Error bounds on the spin population of P in PCl⁺

PCl⁺ has a bond of 1.92 Å, with z pointing from P to Cl. Ĥ is the Coulomb Hamiltonian of 11 electrons (20 more are frozen) in 8 orbitals: 7σ² 8σ² 9σ² 3π⁴ 4π¹ of Hartree–Fock (ROHF) in cc-pVTZ, and the 2 virtual combinations closest to the STO-3G space. Its rounded integrals define a finite-basis problem, not the continuum one. Energies are in mEh, with totals counted from E(ROHF) = −799.932 Eh. The spin-averaged Fock levels are 7σ −1429 (82% on Cl), 8σ −1034 (61% on P), 9σ −787 (56% on P), 3π −782/−773, 4π −433/−234 and 10σ 17 (65% on P). Percentages are uncertified weights of orbitals on atoms and, below, of vectors in excitations i → a of the ROHF determinant (only the largest are listed).

ψ is the lowest of 252 ²B₁ states (in C₂v), and A is the spin population of P, n↑ − n↓ on that atom for the largest S_z. Operators are projected on these states. Atomic orbitals are the valence STO-3G functions, projected on the active orbitals and Löwdin-orthogonalized. Enclose ⟨A⟩ in ψ from the means E, a and standard deviations σ, Δ of Ĥ, A in trial states φ: configuration interaction truncated by excitation rank. A sharp floor under the second level may be used. Bounds are rounded outwards. Widths are taken from the printed bounds; other table entries, intermediate steps and diagnostics use unrounded values.

As an exception, ratios quoted in the text come from the printed numbers. Bounds on sin θ and the margin after ± are rounded up, and the worst-case cos θ down.

The one-electron matrix of n↑ has the rounded eigenvalues 0 (×4), 1 (×4). Filling the unrounded ones from either end with 6 up spins and 5 down spins gives A₋ = −2 ≤ A ≤ A₊ = 3. The determinant's Δ² = 0.549² is 50% 3π → 4π, 26% 9σ → 10σ and 17% 7σ → 10σ, and its σ² = 218² is 24% 9σ 3π → 4π 10σ, 15% 9σ² → 10σ² and 11% 3π² → 4π². The second ²B₁ level (90% 3π → 4π), rounded down, is β = 166. A verified Cholesky factorization of Ĥ − β plus a rank-one term proves that only ψ lies below it (this step needs the whole matrix, and is not timed below).

Write ψ = φ cos θ + χ sin θ, with χ ⊥ φ. Any admixture of levels above β adds to the spread of φ's energy, so (Temple, Eckart) tan θ ≤ σ/(β − E), which for CISD is 73.27/(166 + 41.5): at worst, sin θ = 0.3330 and cos θ = 0.9429. If B ⪰ 0 has mean b in φ, Cauchy–Schwarz gives ⟨B⟩ ≥ ⟨ψ|B|φ⟩²/b ≥ (b cos θ − Δ sin θ)²/b for a positive bracket (Weinhold). Here a = 0.931 and Δ = 0.5912. For B = A + 2 the bracket is 2.931×0.9429 − 0.5912×0.3330 = 2.567, so ⟨A⟩ ≥ −2 + 2.567²/2.931 ≈ 0.24. For B = 3 − A the bracket is 2.069×0.9429 − 0.5912×0.3330 = 1.754, so ⟨A⟩ ≤ 3 − 1.754²/2.069 ≈ 1.52. Without Δ, the bound a ± (A₊ − A₋) sin θ = 0.931 ± 1.67 is 2.6 times as wide.

The same steps for each trial state, with the milliseconds taken to find it, give:
φ | dimension | ms | E | σ | a | Δ | sin θ ≤ | lower | upper
ROHF | 1 | <0.1 | 0.0 | 218 | 0.916 | 0.549 | 0.797 | −1.40 | 2.68
CIS | 10 | 0.2 | −1.0 | 217 | 0.949 | 0.531 | 0.793 | −1.36 | 2.67
CISD | 57 | 0.3 | −41.5 | 73.3 | 0.931 | 0.591 | 0.333 | 0.24 | 1.52
CISDT | 152 | 1 | −43.8 | 31.9 | 0.933 | 0.591 | 0.151 | 0.69 | 1.16
CISDTQ | 234 | 3 | −44.2 | 8.43 | 0.932 | 0.592 | 0.0401 | 0.87 | 0.99

Every interval contains the ROHF value, 0.916, so the direction of the correlation shift is not decided. ⟨A⟩ is positive, as CISD is the first to prove. The width at CISDTQ is 7.7 times 0.0156, the distance from ROHF's 0.9160 to the uncertified true 0.9316.

Diagonalization (uncertified) gives E₀ = −44.24 and ⟨A⟩ = 0.9316, and locates the slack. For some of the trial states, the table compares the bound on sin θ that an exact E₀ would allow with the true value, and then shows what the error χ is made of and how much it changes ⟨A⟩:
φ | E − E₀ | Eckart's √((E − E₀)/(β − E₀)) | true sin θ | χ | unsigned cosine of χ and (A − a)φ | linear term, sin 2θ ⟨χ, Aφ⟩ | ⟨A⟩ − a
CISD | 2.7 | 0.12 | 0.044 | 71% triples | 0.028 | 0.0015 | 0.00094
CISDT | 0.49 | 0.049 | 0.016 | 91% quadruples | 0.051 | −0.00097 | −0.0010
CISDTQ | 0.023 | 0.011 | 0.0029 | 91% 5-fold excitations | 0.012 | −4.1×10⁻⁵ | −4.8×10⁻⁵

At CISDT, the bound on sin θ is 9.4 times the truth: it allows for an error only 210 above E₀, while the root-mean-square excitation is 1970. For CISDT, (A − a)φ is 96% singles and χ mainly quadruples, and taking the two as parallel overstates the linear term 20-fold.

With CISDTQ's sin θ ≤ 0.0401, other observables are bounded too:
observable | range | ROHF | a | Δ | lower | upper
quadrupole moment Θ_zz, ½Σq(3z² − r²) over all charges q, about the centre of nuclear charge (in ea₀²) | [−9.9, 21.8] | 4.69 | 4.97 | 5.31 | 4.52 | 5.43
local spin of Cl, S² of the electrons in its valence atomic orbitals | [0, 3.75] | 0.57 | 0.70 | 0.643 | 0.64 | 0.76

Varying P–Cl, with new orbitals, CISDTQ gives:
P–Cl | β − E | σ | sin θ ≤ | range | a | Δ | lower | upper
1.70 Å | 278 | 7.34 | 0.0264 | [−2, 3] | 0.882 | 0.626 | 0.846 | 0.917
1.92 Å | 210 | 8.43 | 0.0401 | [−2, 3] | 0.93 | 0.592 | 0.87 | 0.99
2.20 Å | 140 | 7.64 | 0.0546 | [−2, 3] | 0.99 | 0.551 | 0.92 | 1.06
2.60 Å | 67 | 5.35 | 0.0790 | [−2, 3] | 1.09 | 0.482 | 0.99 | 1.19
3.10 Å | 23 | 2.77 | 0.120 | [−2, 3] | 1.23 | 0.324 | 1.10 | 1.34